An electron in a hexagonal nanocrystal with 8 facets

In nm, the crystal is cut out by z ≥ −2, z ≤ 2 and 2x − z ≤ 4, with their images under rotations by 60° about z. Bound the lowest eigenvalue λ of the continuum −∇² with hard walls, and the confinement energy 38.1λ/m meV for an effective mass of m = 0.1 electron masses.

Bounds are rounded outwards (lower ones down, upper ones up). Gaps, percentages and energies in meV come from the printed bounds.

facet | copies | corners | area | distance from (0, 0, 0) | copies×area/distance
z = −2 | 1 | (−1, −√3/3, −2), (0, −2√3/3, −2), (1, −√3/3, −2), (1, √3/3, −2), (0, 2√3/3, −2), (−1, √3/3, −2) | 2√3 | 2 | √3
z = 2 | 1 | (−3, −√3, 2), (0, −2√3, 2), (3, −√3, 2), (3, √3, 2), (0, 2√3, 2), (−3, √3, 2) | 18√3 | 2 | 9√3
2x − z = 4 | 6 | (1, −√3/3, −2), (1, √3/3, −2), (3, √3, 2), (3, −√3, 2) | 8√15/3 | 4√5/5 | 20√3

The volume is 4√3/3 + 12√3 + 64√3/3 = 104√3/3, and a ball of that volume has a lower level (Faber–Krahn), so λ ≥ 1.672. A trial state that is constant on scaled copies of the surface gives λ ≤ π²Σ(area/distance)/(3×volume) ≈ π²×51.962/(3×60.044), at most 2.848.

The section at height z has the area S = 8√3 + 4√3 z + √3 z²/2 for −2 ≤ z ≤ 2. By Faber–Krahn in the plane it costs at least V = (2.4048255…)²π/S, so the lowest level of −f″ + Vf is a lower bound. With each slab's least V, integrate −f″ + Vf = 1.85f downwards from f(2) = 0:

down to z | largest S | V ≥ | −f′/f
1.75 | 31.18 | 0.582 | 3.89
1.5 | 28.63 | 0.634 | 1.79
1.25 | 26.20 | 0.693 | 1.02
1 | 23.87 | 0.761 | 0.591
0.75 | 21.65 | 0.839 | 0.289
0.5 | 19.54 | 0.929 | 0.051
0.25 | 17.54 | 1.03 | −0.156
0 | 15.64 | 1.16 | −0.344
−0.25 | 13.86 | 1.31 | −0.527
−0.5 | 12.18 | 1.49 | −0.712
−0.75 | 10.61 | 1.71 | −0.909
−1 | 9.147 | 1.98 | −1.13
−1.25 | 7.794 | 2.33 | −1.41
−1.5 | 6.549 | 2.77 | −1.81
−1.75 | 5.413 | 3.35 | −2.59
−2 | 4.384 | 4.14 | −5.33

With no node, λ ≥ 1.85. Among states even under x → −x and y → −y, Liu's Crouzeix–Raviart bound (10438 faces) puts the first two levels above 1.88 and 3.52. Given the second, Lehmann–Goerisch turns each Ritz upper bound into a lower one, here with polynomials on 54 tetrahedra:

degree | functions | lower | upper | gap/upper | time
2 | 58 | 1.99 | 2.12 | 6.1% | 20 ms
3 | 210 | 2.0586 | 2.0642 | 0.27% | 40 ms
4 | 516 | 2.06144 | 2.06225 | 0.039% | 80 ms
6 | 1806 | 2.06189 | 2.06200 | 0.0053% | 0.4 s

With 2.06189 ≤ λ ≤ 2.06200, the energy is 785.580 to 785.622 meV, of which Faber–Krahn proves 81% and the slices 90%. The lowest level that is odd under x → −x lies in [3.8750, 3.8783], by the same method, so it is 690.7 to 692.1 meV higher.